Intensity-dependent Rabi model with a Kerr term: can a converged truncation be trusted?

A doublet (σz = ±1, σ₊ = σ₋† = |↑⟩⟨↓|) couples to an untruncated oscillator a. In units of a's quantum,
H = a†a + 2.5σz + 0.001a†²a² + 0.51(a√(a†a) + √(a†a)a†)(σ₊ + σ₋).
Among the states that H connects to |0,↓⟩ (no quanta), the lowest level seems to settle when a few are kept. Is that plateau the sector's ground energy?

Bounds are rounded outwards (lower ones down, upper ones up). Gaps and percentages come from the printed numbers, and the percentage for the plateau is rounded up.

a√(a†a)σ₊ annihilates |0,↓⟩, and √(a†a)a†σ₊ and √(a†a)a†σ₋ alternately generate |0,↓⟩, |1,↑⟩, |2,↓⟩, |3,↑⟩, |4,↓⟩, …. In this chain d(n) = ⟨n|H|n⟩ and β(n) = ⟨n−1|H|n⟩², counting sites from 0.
|2j,↓⟩: d(2j) = 2j − 2.5 + 0.001(2j)(2j−1) = 0.004j² + 1.998j − 2.5, β(2j) = 0.2601(2j)².
|2j+1,↑⟩: d(2j+1) = (2j+1) + 2.5 + 0.001(2j+1)(2j) = 0.004j² + 2.002j + 3.5, β(2j+1) = 0.2601(2j+1)².
Thus d = −2.5, 3.5, −0.498, 5.506, 1.512, 7.52, 3.53, 9.542, … and β = 0, 0.2601, 1.0404, 2.3409, 4.1616, 6.5025, 9.3636, 12.7449, ….

Cut after sites 1, 2, 3, 4, 6 and 8, the chain gives the upper bounds −2.5430412, −2.5469563, −2.5476705, −2.5477969, −2.5478328 and −2.5478351.

Further along, a flat wave of alternating sign has about this energy:
n | (d(n) + d(n+1))/2 | β(n+1) | β(n+2) | mean d minus both √β
2 | 2.504 | 2.3409 | 4.1616 | −1.07
4 | 4.516 | 6.5025 | 9.3636 | −1.09
10 | 10.6 | 31.4721 | 37.4544 | −1.13
20 | 20.9 | 114.7041 | 125.8884 | −1.03
40 | 42.1 | 437.2281 | 458.8164 | −0.230
100 | 110.5 | 2653.2801 | 2706.0804 | 6.97
200 | 240.5 | 10508.3001 | 10613.1204 | 35.0
400 | 560.5 | 41824.3401 | 42033.2004 | 151

For any weight q > 0, a link can lower the energy by at most qψ(n)² + (β/q)ψ(n−1)², by a completed square. So H ≥ diag R, with R(n) = d(n) − q(n) − β(n+1)/q(n+1) and q(0) = 0. The weights q(2j) = 0.5(2j) and q(2j+1) = 0.6(2j+1) give
R(2j) = 0.004j² + 1.998j − 2.5 − 0.5(2j) − 0.4335(2j+1) = 0.004j² + 0.131j − 2.9335,
R(2j+1) = 0.004j² + 2.002j + 3.5 − 0.6(2j+1) − 0.5202(2j+2) = 0.004j² − 0.2384j + 1.8596.
So the lowest energy is E ≥ R(0) = −2.9335.

Now keep up to 10 sites exact. Beyond site 9, R(n) ≥ R(10) = −2.1785 ≥ x = −2.54785, so there the pivots of H − x, eliminated inwards by p(n) = d(n) − x − β(n+1)/p(n+1), are at least q(n). From q(10) = 5, rounding down:
p(9): 14.11985 − 26.01/5 → 8.91785
p(8): 8.10385 − 21.0681/8.91785 → 5.74138
p(7): 12.08985 − 16.6464/5.74138 → 9.19047
p(6): 6.07785 − 12.7449/9.19047 → 4.69109
p(5): 10.06785 − 9.3636/4.69109 → 8.07181
p(4): 4.05985 − 6.5025/8.07181 → 3.25426
p(3): 8.05385 − 4.1616/3.25426 → 6.77503
p(2): 2.04985 − 2.3409/6.77503 → 1.70433
p(1): 6.04785 − 1.0404/1.70433 → 5.4374
p(0): 0.04785 − 0.2601/5.4374 → 0.00001
All are positive, so E ≥ −2.54785. Each row below is a separate certificate, whose pivots keep more digits than the worked ones. With S = d(0) − E ≈ 0.0478:
last site kept | lower (pivots) | upper (chain cut there) | gap/S | time
1 | −2.80 (tail) | −2.54 | 5.4 | 4 ms
2 | −2.66 (tail) | −2.54 | 2.5 | 3 ms
4 | −2.54802 | −2.54779 | 0.0048 | 3 ms
5 | −2.547845 | −2.547826 | 4.0e-4 | 3 ms
7 | −2.5478362 | −2.5478346 | 3.3e-5 | 4 ms
9 | −2.54783550 | −2.54783534 | 3.3e-6 | 4 ms
(tail): set by the least R further out.

So the plateau is the lowest level, to within 0.0009% of S. The last trial state peaks on site 0, |0,↓⟩, with ⟨a†a⟩ ≈ 0.0157 and ⟨σz⟩ ≈ −0.982 (uncertified). The first bound is short by 807% of S.